BC¹⁰⁺ at a bond length of 0.5, lowest π state: finding a lower bound with a short, complete proof

An electron moves around two fixed nuclei on the z axis: A, of charge 6, at z = −0.25, and B, of charge 5, at z = 0.25. Its distances are a from A and b from B. E is the lowest level with angular momentum 1 about the z axis. In atomic units, without the constant Coulomb energy between A and B,
  H = −∇²/2 + V, with V = −6/a − 5/b.
A large variational calculation gives a computed E, which guides the searches but is not used in the proofs. The task is to prove a lower bound without a basis set, and to find an upper bound.

Use the prolate spheroidal coordinates λ = 2(a + b) and μ = 2(a − b), and let p = λ² − μ², so that λ ≥ 1, −1 ≤ μ ≤ 1 and V = 4μ/p − 44λ/p. The lowest state is unique and has no nodes beyond those that its symmetry forces, so it is χ times a function of λ and μ, where χ = x + iy. As ∇²χ = 0, ∇²(χf) = χΔf, where Δf = ∇²f + 2∇χ·∇f/χ. Then
  |∇λ|² = 16(λ² − 1)/p, |∇μ|² = 16(1 − μ²)/p, ∇λ·∇μ = 0, Δλ = 64λ/p, Δμ = −64μ/p.

The local energy of φ = χ exp(−S) is
  W = Hφ/φ = V + ΔS/2 − |∇S|²/2.
For any state ψ of this form, integration by parts gives ⟨ψ|H − W|ψ⟩ = ∫|∇ψ − ψ∇φ/φ|²/2 ≥ 0, so E ≥ inf W (Barta's inequality). Here S must be finite inside the region. It may have cusps, but no kink across a surface, which would add a delta function to W. To be checked by hand, the proof must be short, so allow at most 25 terms in the numerator of W minus a constant, as one fraction in λ and μ. Limits are for ε → 0⁺. Proved bounds are rounded outwards, the window comes from the printed bounds, and its percentage is rounded up.

A beam search adds simple terms to S one at a time, within that limit, with constants sized from the variational calculation. At each step it keeps up to three forms of S, judged by their gap to the computed E and the length of the numerator, and in all it tries about 110. The steps below retrace the winning form, and show in hindsight that all but the last fall short of the final bound. Each new term is compared with others that are picked afterwards, from those that do clearly worse, or from the best few of those that are too long for the search.

Start with S = αλ + βμ, for which
  W = −8α²(λ² − 1)/p − 8β²(1 − μ²)/p + 4(8α − 11)λ/p + 4(1 − 8β)μ/p.
A search over simple configurations finds a few that bound inf W from above.
  At λ = 1, μ = ε − 1 (at A), εW tends to C₁ = 16α + 16β − 24, which must not be negative.
  At λ = 1 + ε, μ = 1 (at B), εW tends to C₂ = 16α − 16β − 20, which must not be negative.
  At λ = 3, μ = 1 (on the axis, 0.50 from B), W is W₁ = −8α² + 12α − 4β − 16.
So inf W ≤ W₁ + C₁/2 + C₂/4 = −8α² + 24α − 33 = −15 − 2(2α − 3)². Whatever the coefficients, that is at most −15.

Some candidates for a term γf, with all the coefficients optimized (computed):
  f | terms in the numerator | best γ | inf W
  μ⁴/λ² | 15 | −0.45 | −13.2
  1/(3 − μ) | 17 | −5.3 | −12.5
  ln(3 − μ) | 11 | 3.3 | −12.4
  ln(λ² + μ²) | 19 | no gain (meaning under about 1% of what is left to gain)
Another candidate within the limit, μ²/(5 + λ), does better at this step. But the winning form has f = ln(3 − μ), for which Δf = (64μ/(3 − μ) − 16(1 − μ²)/(3 − μ)²)/p, so that S = αλ + βμ + γ ln(3 − μ) and
  W = −8α²(λ² − 1)/p + 4(8α − 11)λ/p + 4(1 − 8β)μ/p + 32γμ/(p(3 − μ)) − 8γ(1 − μ²)/(p(3 − μ)²) − 8(1 − μ²)(β − γ/(3 − μ))²/p.
A search over simple configurations finds a few that bound inf W from above.
  At λ = 2, μ = 1/3 (0.42 from B), W is W₁ = −216α²/35 − 64β²/35 + 48βγ/35 − 9γ²/35 + 576α/35 − 96β/35 + 27γ/35 − 156/7.
  At λ = 3, μ = −1 (on the axis, 0.50 from A), W is W₂ = −8α² + 12α + 4β − γ − 17.
  At λ = 2, μ = 0 (in the midplane), W is W₃ = −6α² − 2β² + 4βγ/3 − 2γ²/9 + 16α − 2γ/9 − 22.
So inf W ≤ W₁/2 + W₂/3 + W₃/6 = −709α²/105 − 131β²/105 + 286βγ/315 − 313γ²/1890 + 1564α/105 − 4β/105 + 29γ/1890 − 430/21, which is concave. Whatever the coefficients, that is at most −12.26.

Some candidates for a term δf, with all the coefficients optimized (computed):
  f | terms in the numerator | best δ | inf W
  ln(λ² + μ²) | 35 | −0.044 | −12.24
  λμ | 14 | no gain
  λμ² | 20 | −0.018 | −12.33
  μ⁵ | 19 | 0.029 | −12.29
  ln(3 + μ) | 13 | 1.1 | −12.24
  μ²/(0.1 + μ²) | 35 | −0.0015 | −12.34
  1/(3 + μ) | 23 | −1.2 | −12.25
  λ² | 17 | no gain
The winning form has f = ln(3 + μ), for which Δf = (16(μ² − 1)/(3 + μ)² − 64μ/(3 + μ))/p, so that S = αλ + βμ + γ ln(3 − μ) + δ ln(3 + μ) and
  W = −8α²(λ² − 1)/p + 4(8α − 11)λ/p + 4(1 − 8β)μ/p − 32δμ/(p(3 + μ)) − 8δ(1 − μ²)/(p(3 + μ)²) + 32γμ/(p(3 − μ)) − 8γ(1 − μ²)/(p(3 − μ)²) − 8(1 − μ²)(β + δ/(3 + μ) − γ/(3 − μ))²/p.
A search over simple configurations finds a few that bound inf W from above.
  At λ = 2, μ = −0.5 (0.38 from A), W is W₁ = −32α²/5 − 8β²/5 + 32βγ/35 − 32βδ/25 − 32γ²/245 + 64γδ/175 − 32δ²/125 + 256α/15 + 64β/15 − 992γ/735 + 544δ/375 − 24.
  At λ = 2, μ = 0.5 (0.38 from B), W is W₂ = −32α²/5 − 8β²/5 + 32βγ/25 − 32βδ/35 − 32γ²/125 + 64γδ/175 − 32δ²/245 + 256α/15 − 64β/15 + 544γ/375 − 992δ/735 − 344/15.
  At λ = 3, μ = 1/3 (0.67 from B), W is W₃ = −36α²/5 − 4β²/5 + 3βγ/5 − 12βδ/25 − 9γ²/80 + 9γδ/50 − 9δ²/125 + 54α/5 − 6β/5 + 27γ/80 − 54δ/125 − 147/10.
So inf W ≤ 21W₁/50 + 3W₂/10 + 7W₃/25 = −828α²/125 − 172β²/125 + 117βγ/125 − 828βδ/875 − 11421γ²/70000 + 549γδ/1750 − 25551δ²/153125 + 1914α/125 + 22β/125 − 2601γ/70000 + 12774δ/153125 − 5269/250, which is concave. Whatever the coefficients, that is at most −12.188.

Some candidates for a term ηf, with all the coefficients optimized (computed):
  f | terms in the numerator | best η | inf W
  λμ² | 21 | −0.027 | −12.235
  1/(2 − μ) | 29 | 0.27 | −12.227
  μ⁵ | 19 | −0.0080 | −12.240
  ln(λ² + μ²) | 39 | −0.045 | −12.134
  λ² | 19 | no gain
  1/λ | 25 | 0.081 | −12.145
  μ⁴ | 18 | 0.012 | −12.215
The winning form has f = 1/λ, for which Δf = −32(1/λ³ + 1/λ)/p, so that S = αλ + βμ + γ ln(3 − μ) + δ ln(3 + μ) + η/λ.
The optimum has α ≈ 1.16, β ≈ 0.343, γ ≈ 1.70, δ ≈ 1.09 and η ≈ 0.0813. To leave room to round the coefficients, aim for E ≥ −12.16. No short proof of that is found, so settle for E ≥ −12.18. The best bound proved along the way is E ≥ −12.16, with S = 7λ/6 + μ/3 + 101 ln(3 − μ)/60 + 11 ln(3 + μ)/10 + 1/(12λ), but its proof is not short enough to check by hand.

Round the coefficients to fractions one at a time, optimizing the rest again. Repeat with larger denominators, and keep the shortest proof found. With S = 7λ/6 + 5μ/12 + 11 ln(3 − μ)/6 + ln(3 + μ) + 1/(12λ),
  p(V + 12.18) = 609λ²/50 − 44λ + 4μ − 609μ²/50
  pΔS/2 = −4/(3λ³) − 4/(3λ) + 112λ/3 − 40μ/3 − 32μ/(3 + μ) − 8(1 − μ²)/(3 + μ)² + 176μ/(3(3 − μ)) − 44(1 − μ²)/(3(3 − μ)²)
  p|∇S|²/2 = 8(7/6 − 1/(12λ²))²(λ² − 1) + 8(1 − μ²)(5/12 + 1/(3 + μ) − 11/(6(3 − μ)))²
The variables separate, as p(W + 12.18) = F + G with
  F = −4/(3λ³) − 4/(3λ) − 20λ/3 + 609λ²/50 − 8(7/6 − 1/(12λ²))²(λ² − 1)
  G = −28μ/3 − 609μ²/50 − 32μ/(3 + μ) − 8(1 − μ²)/(3 + μ)² + 176μ/(3(3 − μ)) − 44(1 − μ²)/(3(3 − μ)²) − 8(1 − μ²)(5/12 + 1/(3 + μ) − 11/(6(3 − μ)))²
Numerically, F is lowest near λ = 1.00, at 2.847, and G near μ = 0.42, at −2.826. As p > 0, it is enough to prove F ≥ 2.84 and G ≥ −2.84.
Clearing the denominators of F,
  N = 450λ⁴(F − 2.84) = 25 − 600λ − 725λ² − 600λ³ + 4322λ⁴ − 3000λ⁵ + 581λ⁶
Put λ = 1 + w, with w ≥ 0. Then
  N = 3 + 1924w + 2122w² − 1692w³ − 1963w⁴ + 486w⁵ + 581w⁶
Rounding each coefficient down gives N ≥ Q, where
  Q = 3 + 1900w + 2100w² − 1700w³ − 2000w⁴ + 480w⁵ + 580w⁶
    Its terms come closest to cancelling near w = 1.4, so try simple squares, including some that are small there, and choose among them by linear programming:
    = 25w(17 + 20w)(2 − w²)² + 3 + 200w + 100w² + 55w⁵ + 80w⁶
Clearing the denominators of G,
  M = 450(2.84 + G)(9 − μ²)² = 6093 − 8700μ − 37690μ² + 23600μ³ + 93861μ⁴ + 4300μ⁵ − 4856μ⁶
Put μ = 1 − 2v, with 0 ≤ v ≤ 1. Then
  M = 76608 − 709056v + 2265744v² − 2759392v³ + 680336v⁴ + 794752v⁵ − 310784v⁶
    Its terms come closest to cancelling near v = 0.29, so try simple squares, including some that are small there, and choose among them by linear programming:
    = 10(130 + 11v)(6 − 29v + 28v²)² + 360(1 − v²)(7 − 30v + 27v²)² + 40(1 − v)²(2 − 7v)²(76 + 5v³) + 6256v⁵(1 − v²) + 8v³(1 − v)³(13486 + 1329v)/3 + 8 + 24v + 124v² + 1846v³/3 + 6560v⁶/3
In the final forms, every term is a product of squares and of factors that are nonnegative in the allowed ranges, so W ≥ −12.18 everywhere, and E ≥ −12.18.

For an upper bound, try ψ = χP exp(−S), with S = αλ and P a polynomial. With the parameters optimized (computed), a constant polynomial gives −11.969.
For one more term in it, 10 candidates are tried. The best, and a few of those that do clearly worse, would give:
  λμ: −11.988
  λμ²: −11.986
  μ: −11.995
Keep μ.
The other nine are tried for the next term, and are listed in the same way:
  λμ²: −12.013
  λ²: −11.997
  μ³: −11.995
  μ²: −12.016
  λμ: −11.995
Keep μ².

Take S = 8λ/7 and P = 6 − μ + μ². By the variational principle E ≤ ⟨WP² + |∇P|²/2⟩/⟨P²⟩, where ⟨X⟩ is the mean of X with weight |χ|² exp(−2S). Here
  W = V + ΔS/2 − |∇S|²/2 = 4(128 − 91λ + 49μ − 128λ²)/(49p)
  P² = 36 − 12μ + 13μ² − 2μ³ + μ⁴
  |∇P|²/2 = 8(1 − 4μ + 3μ² + 4μ³ − 4μ⁴)/p
The volume element times |χ|² is proportional to (1 − μ²)(λ² − 1)(λ² − μ²), with μ from −1 to 1 and λ from 1 to ∞. Every integrand is then a polynomial times exp(−kλ), and the integrals Aₙ of λⁿ exp(−kλ) obey Aₙ = A₀ + nAₙ₋₁/k.
With the exact means, ⟨P²⟩ ≈ 38.5409 and ⟨WP² + |∇P|²/2⟩ ≈ −463.089, which proves E ≤ −12.015.

Together, −12.18 ≤ E ≤ −12.015, a window of 0.165. The continuum for this symmetry starts at 0, so the state is bound, and the window is at most 1.4% of its binding energy.